Rotational levels of ²³Na²⁸Si⁻ up to J = 80

For the ³Σ⁻ state of ²³Na²⁸Si⁻, with electron spin ignored, let ρ = r/(2.875 Å) > 0 be the scaled bond length and z = 1 − 1/ρ. At rotational quantum number J, in cm⁻¹,

H_J = 0.1616(−d²/dρ² + J(J + 1)/ρ²) + V, V = 58900z² − 68000z³ − 47000z⁴ − 50000z⁵ + 770000z⁶.

The constant B = 0.1616 belongs to the reduced mass 12.62 u. V was fitted to B3LYP/def2-TZVPPD energies from 2.48 to 3.61 Å (rms error 0.7 cm⁻¹ about its unrounded minimum) and made to keep a single well outside that range; the rounded numbers define H_J.

Bound the lowest eigenvalue E(J) for J ≤ 80, and the rotational constant B₀ = 0.1616⟨1/ρ²⟩ of the J = 0 state. All claims are about this model, not about experiment.

Bounds, including the coefficients of linear ones, the range of B₀'s percentage change and any figure marked "at least", are rounded outwards (lower ones down, upper ones up). Gaps and percentages come from the printed numbers.

By Sturm's theorem V ≥ 38740(z − 0.00034)² − 0.02 for all z < 1. The right side is Kratzer's potential, 38740/ρ² − 77453.66/ρ + 38713.64. Its 1/ρ² term joins the centrifugal one, leaving a Coulomb problem at any J. With g = 38740/0.1616 = 239727.723 and n = ½ + √(g + (J + ½)²),

E(J) ≥ 38740·0.99966²·(1 − g/n²) − 0.02.

At J = 0, n = 490.120233 and E ≥ 78.9; at J = 80, n = 496.693483 and E ≥ 1094.7. The curve 38300(z + 0.001)² − 1, also under V and with its own g = 237004.950, gives a lower bound β on the next level when n is raised by 1.

Trial functions ρ^p exp(−bρ) have rational moments. For J = 0 take p = 601.9 and b = 600, so that (1203.8 − k)⟨zᵏ⁺¹⟩ = (3.8 − 2k)⟨zᵏ⟩ + k⟨zᵏ⁻¹⟩ and ⟨z⟩ = 0.00316, ⟨z²⟩ = 0.00083612, ⟨z³⟩ = 5.11×10⁻⁶, ⟨z⁴⟩ = 2.08×10⁻⁶, ⟨z⁵⟩ = 9.77×10⁻⁹ and ⟨z⁶⟩ = 8.62×10⁻⁹. The kinetic energy is 0.1616·600²/1202.8 = 48.367 and ⟨V⟩ = 49.247 − 0.348 − 0.098 − 0.0005 + 0.007. The sum ε, rounded up below, is an upper bound, and with the variance σ² Temple's lower bound is ε − σ²/(β − ε).

J | Kratzer's bound | p | b | ε | σ² | β | Temple's bound
0 | 78.9 | 601.9 | 600 | 97.18 | 16.2 | 234.4 | 97.05
20 | 146.4 | 602.6 | 600 | 164.61 | 16.0 | 301.7 | 164.48
40 | 341.2 | 598.6 | 594 | 359.58 | 16.3 | 495.7 | 359.45
60 | 659.3 | 593.9 | 586 | 679.49 | 16.5 | 812.7 | 679.35
80 | 1094.7 | 587.5 | 575 | 1119.97 | 16.8 | 1246.4 | 1119.82

At J = 80 the gap between the bounds, relative to the rotational energy 1023, is 2.5% with Kratzer's curve (200 ms) and 0.015% with Temple's (60 ms, given β). Mixing in the powers ρ^(p−2) to ρ^(p+2) gives [1119.93194, 1119.93208], or 1.4×10⁻⁵% (3 ms, given β, p and b), and with ρ^(p−4) to ρ^(p+4) the gap is 9.8×10⁻⁸% (7 ms). Those nine functions give 97.147409 ≤ E(0) ≤ 97.147410, 164.576030 ≤ E(20) ≤ 164.576031, 359.548776 ≤ E(40) ≤ 359.548777, 679.451024 ≤ E(60) ≤ 679.451025 and 1119.932056 ≤ E(80) ≤ 1119.932057.

H_J is linear in λ = J(J + 1), so E is a minimum of linear functions and concave in λ. It lies above the chord from λ = 0 to 6480, and below the line given by the J = 0 trial function, whose ⟨1/ρ²⟩ is 1200²/(1203.8·1202.8). For all 81 values of J at once,

97.147 + 0.157837λ ≤ E(J) ≤ 97.18 + 0.160715λ.

At J = 40 (λ = 1640) this reads 355.99968 ≤ E ≤ 360.7526. The chord loses 3.5 there, against 18 for Kratzer's curve.

B₀ is the slope at λ = 0, so it lies between the slopes of the chords on either side. The operator is just as well defined for the unphysical λ = ±¼. Thirteen functions give E ≥ 97.107226858 at λ = −¼, E ≤ 97.147409709 at 0 and E ≥ 97.187592502 at ¼, so 0.16073117 ≤ B₀ ≤ 0.16073141. Zero-point motion thus changes the rotational constant of ²³Na²⁸Si⁻ by −0.5377% to −0.5374%. Dunham's first-order estimate, with ω = 2√(0.1616·58900) and a₁ = −68000/58900 − 2, is B + 3B²(1 + a₁)/ω = 0.16073495, too high by at least 3.5×10⁻⁶.

Concavity also makes the rigid rotor E(0) + B₀λ an upper bound. Its certified excess, beside the usual centrifugal estimate (0.1616²/58900)λ², is:

J | excess | estimate
20 | [0.07846, 0.07858] | 0.078211
40 | [1.19775, 1.19815] | 1.19249
60 | [5.97246, 5.97335] | 5.9392
80 | [18.7533, 18.7549] | 18.617

At J = 80 the estimate is too low by at least 0.13.

Gaps and ratios use the printed bounds unless stated. Intermediate decimals and uncertified values are each rounded from full precision.